Weighted clusters for the transverse-field Ising antiferromagnet on the pendant-spin octahedral lattice, J = (1, 1), h = 0.8

Spins 1/2 with Pauli matrices X, Y, Z sit on the infinite octahedral lattice with one extra site hanging from every site. Its 3D cell has six sites (A1 to A3, B1 to B3), and A2(−1,0,0) is A2 shifted by (−1,0,0) cells. Each cell's 15 bonds form two symmetry classes:
class 1, J₁ = 1: A1–A2, A1–A2(−1,0,0), A1–A2(0,0,1), A1–A2(−1,0,1), A1–A3, A1–A3(−1,0,0), A1–A3(0,1,0), A1–A3(−1,1,0), A2–A3, A2–A3(0,1,0), A2–A3(0,0,−1), A2–A3(0,1,−1) (making a connected net)
class 2, J₂ = 1: A1–B1, A2–B2, A3–B3 (to the pendant sites, making dimers)
H = Σ J ZᵢZⱼ − h Σ Xᵢ counts each bond once, with h = 0.8. Bound the ground-state energy per site, e.

Bounds are rounded outwards (lower ones down, upper ones up). Gaps and percentages come from the printed numbers.

Let z₁, z₂ be the means of ⟨ZZ⟩ over each class and x(A), x(B) those of ⟨X⟩ over each letter's sites. Then e = 2z₁ + 0.5 z₂ − 0.4 x(A) − 0.4 x(B). A site's X term anticommutes with its half of its bonds, of norm 4.5 at an A site and 0.5 at a B site. Their squares add, so e ≥ −(1/2)√(0.8² + 4.5²) − (1/2)√(0.8² + 0.5²) ≥ −2.7570.

Any state bounds e from above. These repeat a unit along the given cell vectors, perhaps with commuting or disjoint gates on top, so that interval arithmetic can evaluate them on the infinite lattice.
optimized unit | repeated by | e ≤
six unentangled spins | (1,0,0) (0,1,0) (0,0,1) | −1.4016
six spins with 15 commuting gates exp(−iθSᶻSᶻ), one a bond, in local axes | (1,0,0) (0,1,0) (0,0,1) | −1.4348
one 12-site cluster | (1,1,0) (1,0,1) (0,1,1) | −1.4330
one 16-site and two 1-site clusters joined by three 4-site gates | (1,1,−1) (1,0,1) (0,1,1) | −1.4347

For Anderson's cluster bound, spread one cell's total couplings, 12 for z₁, 3 for z₂, −2.4 for x(A) and −2.4 for x(B), over the matching terms in a cluster, to make an operator W. Averaged over its symmetry copies, ⟨W⟩ = 6e in the ground state, so e ≥ λ/6 for its lowest eigenvalue λ. The weights can be tuned, and other terms added with weights that cancel over equivalent places, since neither changes that average. These are six of 46 clusters tried with tuned weights, each the best trade-off of bound and simplicity in its size range, except one, picked as a weaker contrast:
I, a class-2 bond with three of its eight neighbours: A1, B1, A2(−1,0,0), A3(−1,0,0), A3(−1,1,0)
II, a class-1 square with three of its 22 neighbours: A1, A2, A1(1,0,0), A2(0,0,1), B2, A3, A3(0,1,0)
III, a class-1 triangle with six of its 18 neighbours: A1, A2, A3, A1(1,0,0), A2(0,0,1), A3(0,1,0), B1, B2, B3
IV, A1 with its nine neighbours: A1, B1, A2, A3, A2(−1,0,0), A2(0,0,1), A3(−1,0,0), A3(0,1,0), A2(−1,0,1), A3(−1,1,0)
V, a class-1 square with six of its 22 neighbours: A1, A2, A1(1,0,0), A2(0,0,1), A3, A3(0,1,0), B1, B2, B1(1,0,0), B2(0,0,1)
VI, a class-1 square with six of its 22 neighbours and two further sites: A1, A2, A1(1,0,0), A2(0,0,1), A3, A3(0,1,0), B3, B3(0,1,0), B1, B2, B1(1,0,0), B2(0,0,1)

The table has certified lower bounds on e, with the number of free weights in brackets. The gap is from a row's best bound to the best trial state's energy, relative to that energy's magnitude, 1.4348.
cluster | sites | bonds by class | equal weights | tuned weights | added pair terms | added three-site terms | gap | seconds
I | 5 | 5+1 | −1.8748 | −1.5091 (4) | −1.4949 (11) | −1.4914 (29) | 3.9% | 0.1
II | 7 | 12+1 | −1.5121 | −1.4897 (4) | −1.4754 (11) | −1.4723 (35) | 2.6% | 0.3
III | 9 | 12+3 | −1.4907 | −1.4725 (3) | −1.4719 (10) | −1.4710 (65) | 2.5% | 0.9
IV | 10 | 16+1 | −1.7121 | −1.4773 (2) | −1.4753 (4) | −1.4726 (11) | 2.6% | 0.6
V | 10 | 12+4 | −1.4872 | −1.4776 (2) | −1.4706 (10) | −1.4697 (48) | 2.4% | 1
VI | 12 | 12+6 | −1.4696 | none free | none free | not run | 2.4% | 0.3

Number the sites of III from 1 to 9. Each row's terms share its weight evenly.
for | terms | equal weight | mean in a ground state of that W | tuned weight
z₁ | 1–2, 1–3, 2–3 | 3 | −0.325 | 6.5
z₁ | 1–5, 1–6, 2–4, 2–6, 3–4, 3–5 | 6 | −0.323 | 5.8
z₁ | 4–5, 4–6, 5–6 | 3 | −0.320 | −0.3
z₂ | 1–7, 2–8, 3–9 | 3 | −0.703 | 3
x(A) | 1, 2, 3 | −1.2 | 0.462 | −2.4
x(A) | 4, 5, 6 | −1.2 | 0.600 | 0
x(B) | 7, 8, 9 | −2.4 | 0.704 | −2.4
Equal weights let x(A) be 0.462 on site 1 but 0.600 on the equivalent site 4. Tuning gives these two terms the weights −0.80 and 0, and both means become 0.511 in a mixture of the tuned W's lowest states. With these rounded weights, interval Cholesky factorization proves W ≥ −8.8348, so e ≥ −1.4725.

The best lower bound is the table's entry for VI with equal weights, whose certificate isn't printed. So −1.4696 ≤ e ≤ −1.4348, which is 0.0332 to 0.0680 below the unentangled state's −1.4016.
uncertified mean | optimum of cluster VI | best trial state | difference × coefficient in e
z₁ | −0.3242 | −0.3227 | 0.0030
z₂ | −0.6473 | −0.6819 | −0.0173
x(A) | 0.4978 | 0.4148 | 0.0332
x(B) | 0.7460 | 0.7064 | 0.0158
The last column adds up to 0.0347, which differs from cluster VI's gap of 0.0348 owing to rounding.

Retuning cluster III, without added terms, at other values of h gives these bounds, beside its uncertified means:
h | e ≥ | z₁ | z₂ | x(A) | x(B)
0.2 | −1.1915 | −0.33 | −0.95 | 0.20 | 0.28
0.4 | −1.2587 | −0.33 | −0.86 | 0.35 | 0.49
0.6 | −1.3555 | −0.33 | −0.75 | 0.44 | 0.64
1 | −1.6039 | −0.32 | −0.56 | 0.57 | 0.81
1.2 | −1.7463 | −0.31 | −0.49 | 0.61 | 0.86
1.6 | −2.0554 | −0.29 | −0.38 | 0.69 | 0.92
Used as a trial state at another h, the original ground state has energy e + (−0.5 x(A) − 0.5 x(B))(h − 0.8), which can't be below that row's bound. Since e ≤ −1.4348, h = 1.6 gives 0.5 x(A) + 0.5 x(B) ≤ (−2.0554 + 1.4348)/(−0.8) ≤ 0.776 and h = 0.4 gives 0.5 x(A) + 0.5 x(B) ≥ (−1.2587 + 1.4348)/0.4 ≥ 0.440.